H₄³⁺ as an irregular cluster: a lower bound from the local energy of a combination of Slater functions

An electron moves around these fixed nuclei, with positions (x, y, z) in bohr:
  1: charge 1 at (−0.6, 1.7, −0.2)
  2: charge 1 at (−1.8, −0.4, 0.3)
  3: charge 1 at (0.3, −1.8, −0.2)
  4: charge 1 at (2.1, 0.4, 0.2)
E is the ground-state energy. In atomic units, without the constant repulsion between the nuclei, H = −∇²/2 + V, where V is the sum over the nuclei of −(charge)/(distance from the nucleus). Write Δ for ∇².
A variational calculation with many Gaussians gives E ≈ −1.7279 (computed). The task is to prove a lower bound without a basis set.

Terms that are alike share a coefficient, and are written as sums:
  Σ is over all the nuclei
  Σ_C is over nucleus 3
  Σ_D is over nucleus 4
  Σ_K is over the pair (1, 2), 2.5 apart
  Σ_L is over the pair (2, 3), 2.6 apart
  Σ_M is over the pair (3, 4), 2.9 apart
  Σ_N is over the pair (1, 4), 3.0 apart
  Σ_O is over the pair (1, 3), 3.6 apart
  Σ_P is over the pair (2, 4), 4.0 apart
  Σ_T is over the triple (1, 2, 3)
  Σ_U is over the triple (2, 3, 4)
Inside a sum, a, b and d are the electron's distances from the first, second and third nucleus. So |∇a| = 1 and Δa = 2/a, and c = ∇a·∇b is the cosine of the angle between the directions to the two nuclei. Also r² = x² + y² + z².

For a positive function P, which may have cusps but no kink across a surface, the local energy of φ = P is
  W = Hφ/φ = V − ΔP/(2P).
For any state ψ, integration by parts gives ⟨ψ|H − W|ψ⟩ = ∫|∇ψ − ψ∇φ/φ|²/2 ≥ 0, so E ≥ inf W (Barta's inequality). If P is a linear combination of fixed functions, W ≥ a given bound is one linear constraint on the coefficients for each point, so the best bound comes from linear programs, and needs no integrals. Only a few constraints are active. Adding a multiple of f to P changes W at the rate ((V − W)f − Δf/2)/P. The sum of these rates, weighted by the active constraints' Lagrange multipliers, is the rate at which the best bound starts to change, so it gives the coefficient's sign. The exception is an f that outgrows P far away, as a negative coefficient would then make P negative. Limits are for ε → 0⁺. Where W diverges, the constraint is that its leading coefficient is not negative, and the rates are those of that coefficient. The rates use the printed coefficients. Multipliers and optimized values are only computed. The multipliers add up to 1, apart from those where W diverges, and negligible ones are left out. “Proved” means that P > 0 and W ≥ the bound were verified for all configurations by interval arithmetic on boxes, with 1/r as a coordinate far away, and with each pole bounded through its coefficient. Proved bounds are rounded down, and the gaps and their percentages come from the bounds and E as printed.

Far away, W tends to −k²/2 if P falls off as exp(−kr), so the bound can only approach E if k ≤ √(−2E) ≈ 1.86. Start with equal orbitals on all the nuclei, P = Σ(exp(−1.7a)). At a nucleus, W has a pole with coefficient 1.7/P minus the charge. For one nucleus of each kind:
  nucleus 1: P ≈ 1.023, coefficient 0.662
  nucleus 2: P ≈ 1.029, coefficient 0.652
  nucleus 3: P ≈ 1.022, coefficient 0.663
  nucleus 4: P ≈ 1.015, coefficient 0.675
No pole is negative, and E ≥ −2.64 is proved, which leaves a gap of 0.91 to the computed E. W is lowest at (0, 0, 0), 1.8 from nuclei 1 and 3, which is constraint (1).

Each new term comes from a scan of simple ones, with exponents and constants sized from the variational calculation. Every candidate in turn is added, with all the coefficients roughly optimized, and is set aside if that fails or makes them very large. One of the rest is picked by how close its bound comes to the computed E, with a penalty for a long formula. The other candidates shown are sampled afterwards, favouring those that gain, but leaving out any that beat it or nearly tie. Pairs of the candidates shown are tried too, though some may be skipped. A pair is kept only if it looks clearly better than those tried that include the term picked and have no tiny coefficient. These tries are reported only when they are adopted.

Round 1. About 200 candidates are tried for a term βf, including these:
  f = Σ_P((a + b) exp(−0.85a − 0.85b)), Δf = Σ_P((2/a − 1.7(a + b)/a + 2/b − 1.7(a + b)/b − 3.4(1 + c) + 1.445(1 + c)(a + b)) exp(−0.85a − 0.85b)). It outgrows P far away, so β ≥ 0.
  f = y exp(−3√(2 + r²)), Δf = (9r²y/(2 + r²) + 3r²y/((2 + r²)√(2 + r²)) − 15y/√(2 + r²)) exp(−3√(2 + r²)).
  f = Σ_M(b² exp(−1.7a)), Δf = Σ_M((6 − 3.4b²/a + 2.89b² − 6.8bc) exp(−1.7a)). It outgrows P far away, so β ≥ 0.
  f = Σ_O((b − a) exp(−1.7b)), Δf = Σ_O((−2/a + 2/b − 3.4(b − a)/b + 3.4(c − 1) + 2.89(b − a)) exp(−1.7b)).
  f = Σ_U(exp(−0.57a − 0.57b − 0.57d)).
  f = Σ_C(exp(−3a)), Δf = Σ_C((9 − 6/a) exp(−3a)).
  f = Σ_C(exp(−1.7a)), Δf = Σ_C((2.89 − 3.4/a) exp(−1.7a)).
With all the coefficients optimized again:
  f | rate at (1) | best β | bound
  Σ_P((a + b) exp(−0.85a − 0.85b)) | 0.95 | 3.5 | −2.11
  y exp(−3√(2 + r²)) | 0 | no gain (meaning under about 1% of what is left to gain)
  Σ_M(b² exp(−1.7a)) | −0.88 | no gain
  Σ_O((b − a) exp(−1.7b)) | 0.93 | 0.19 | −2.50
  Σ_U(exp(−0.57a − 0.57b − 0.57d)) | 0.28 | 18 | −2.29
  Σ_C(exp(−3a)) | −0.060 | −0.34 | −2.62
  Σ_C(exp(−1.7a)) | 0.0065 | no gain
Keep Σ_P((a + b) exp(−0.85a − 0.85b)), so that P = Σ(exp(−1.7a)) + β Σ_P((a + b) exp(−0.85a − 0.85b)).
With β = 4, E ≥ −2.12 is proved, which leaves a gap of 0.39.
At the optimum, the active constraint is:
  (1) (−0.88, 0.94, −0.09), 0.82 from nucleus 1: multiplier 1

Round 2. About 200 candidates are tried for a term γf, including these:
  f = Σ_O(exp(−0.34a − 1.36b)), Δf = Σ_O((−0.68/a − 2.72/b + 0.1156(17 + 8c)) exp(−0.34a − 1.36b)).
  f = Σ_N(exp(−1.7a − 0.85b)), Δf = Σ_N((−3.4/a − 1.7/b + 0.7225(5 + 4c)) exp(−1.7a − 0.85b)).
  f = Σ_C(exp(−1.7a)).
  f = Σ_P(exp(−1.7a)/(5 + b)), Δf = Σ_P((−3.4/(a(5 + b)) + 2.89/(5 + b) − 2/(b(5 + b)²) + 3.4c/(5 + b)² + 2/(5 + b)³) exp(−1.7a)).
  f = Σ_N(exp(−1.36a − 0.34b)), Δf = Σ_N((−2.72/a − 0.68/b + 0.1156(17 + 8c)) exp(−1.36a − 0.34b)).
  f = Σ_O((a − b)² exp(−0.85a − 0.85b)), Δf = Σ_O((4(a − b)/a − 1.7(a − b)²/a − 4(a − b)/b − 1.7(a − b)²/b + 4(1 − c) + 1.445(1 + c)(a − b)²) exp(−0.85a − 0.85b)).
  f = Σ_L(exp(−1.7a − 0.85b)), Δf = Σ_L((−3.4/a − 1.7/b + 0.7225(5 + 4c)) exp(−1.7a − 0.85b)).
With all the coefficients optimized again:
  f | rate at (1) | best γ | bound
  Σ_O(exp(−0.34a − 1.36b)) | −0.0031 | no gain
  Σ_N(exp(−1.7a − 0.85b)) | −0.0014 | no gain
  Σ_C(exp(−1.7a)) | −0.012 | no gain
  Σ_P(exp(−1.7a)/(5 + b)) | −0.0076 | −6.1 | −2.06
  Σ_N(exp(−1.36a − 0.34b)) | 0.061 | 0.38 | −2.09
  Σ_O((a − b)² exp(−0.85a − 0.85b)) | 0.23 | 2.3 | −1.94
  Σ_L(exp(−1.7a − 0.85b)) | −0.011 | −0.35 | −2.11
Keep Σ_O((a − b)² exp(−0.85a − 0.85b)), so that P = Σ(exp(−1.7a)) + β Σ_P((a + b) exp(−0.85a − 0.85b)) + γ Σ_O((a − b)² exp(−0.85a − 0.85b)).
With γ = 2.3 and β = 12, E ≥ −1.95 is proved, which leaves a gap of 0.22.

Round 3. So far k = 1.7. Try other values in P = Σ(exp(−ka)) + β Σ_P((a + b) exp(−0.5ka − 0.5kb)) + γ Σ_O((a − b)² exp(−0.5ka − 0.5kb)), optimizing the coefficients for each:
  k = 1.3: −2.069
  k = 1.4: −2.043
  k = 1.6: −1.974
  k = 1.7: −1.938
  k = 1.8: −1.924
Keep k = 1.8, so that P = Σ(exp(−1.8a)) + β Σ_P((a + b) exp(−0.9a − 0.9b)) + γ Σ_O((a − b)² exp(−0.9a − 0.9b)).
With γ = 3.8 and β = 18, E ≥ −1.927 is proved, which leaves a gap of 0.20.
At the optimum, the active constraints are:
  (1) (−1.5, 0.9, −0.1), 1.2 from nucleus 1: multiplier 0.76
  (2) (−2.3, −0.4, 0.1), 0.54 from nucleus 2: multiplier 0.21
  (3) (−0.5, 0.4, −0.5), 1.3 from nucleus 1: multiplier 0.03

Round 4. About 200 candidates are tried for a term δf, including these:
  f = Σ_L((a + b) exp(−0.9a − 0.9b)), Δf = Σ_L((2/a − 1.8(a + b)/a + 2/b − 1.8(a + b)/b − 3.6(1 + c) + 1.62(1 + c)(a + b)) exp(−0.9a − 0.9b)).
  f = Σ_K((a + b) exp(−0.9a − 0.9b)), Δf = Σ_K((2/a − 1.8(a + b)/a + 2/b − 1.8(a + b)/b − 3.6(1 + c) + 1.62(1 + c)(a + b)) exp(−0.9a − 0.9b)).
  f = Σ_T((a + b + d) exp(−0.6a − 0.6b − 0.6d)).
  f = Σ_T(exp(−0.6a − 0.6b − 0.6d)).
With all the coefficients optimized again:
  f | rates at (1), (2), (3) | weighted sum | best δ | bound
  Σ_L((a + b) exp(−0.9a − 0.9b)) | −0.0097, −0.0040, −0.000025 | −0.0082 | no gain
  Σ_K((a + b) exp(−0.9a − 0.9b)) | 0.098, 0.0080, 0.044 | 0.077 | 0.30 | −1.906
  Σ_T((a + b + d) exp(−0.6a − 0.6b − 0.6d)) | 0.048, −0.025, 0.053 | 0.033 | 1.4 | −1.880
  Σ_T(exp(−0.6a − 0.6b − 0.6d)) | 0.0097, −0.0070, 0.014 | 0.0063 | 5.0 | −1.904
Keep Σ_T((a + b + d) exp(−0.6a − 0.6b − 0.6d)), so that P = Σ(exp(−1.8a)) + β Σ_P((a + b) exp(−0.9a − 0.9b)) + γ Σ_O((a − b)² exp(−0.9a − 0.9b)) + δ Σ_T((a + b + d) exp(−0.6a − 0.6b − 0.6d)).
With δ = 1.3, γ = 2 and β = 9, E ≥ −1.881 is proved, which leaves a gap of 0.15.

So far, P = Σ(exp(−1.8a)) + 9 Σ_P((a + b) exp(−0.9a − 0.9b)) + 2 Σ_O((a − b)² exp(−0.9a − 0.9b)) + 1.3 Σ_T((a + b + d) exp(−0.6a − 0.6b − 0.6d))
gives E ≥ −1.881. The gap is 8.9% of the binding energy, −E.

The search went further. Those steps are left out, as each gained little or was not proved, but they did lead to a better bound. The best one proved is E ≥ −1.868, which leaves a gap of 0.14, and comes from
  P = Σ(exp(−1.8a)) + 6 Σ_P((a + b) exp(−0.9a − 0.9b)) + 1.6 Σ_O((a − b)² exp(−0.9a − 0.9b)) + 2 Σ_T((a + b + d) exp(−0.6a − 0.6b − 0.6d)) + 0.26 Σ_D(a³ exp(−1.8a)).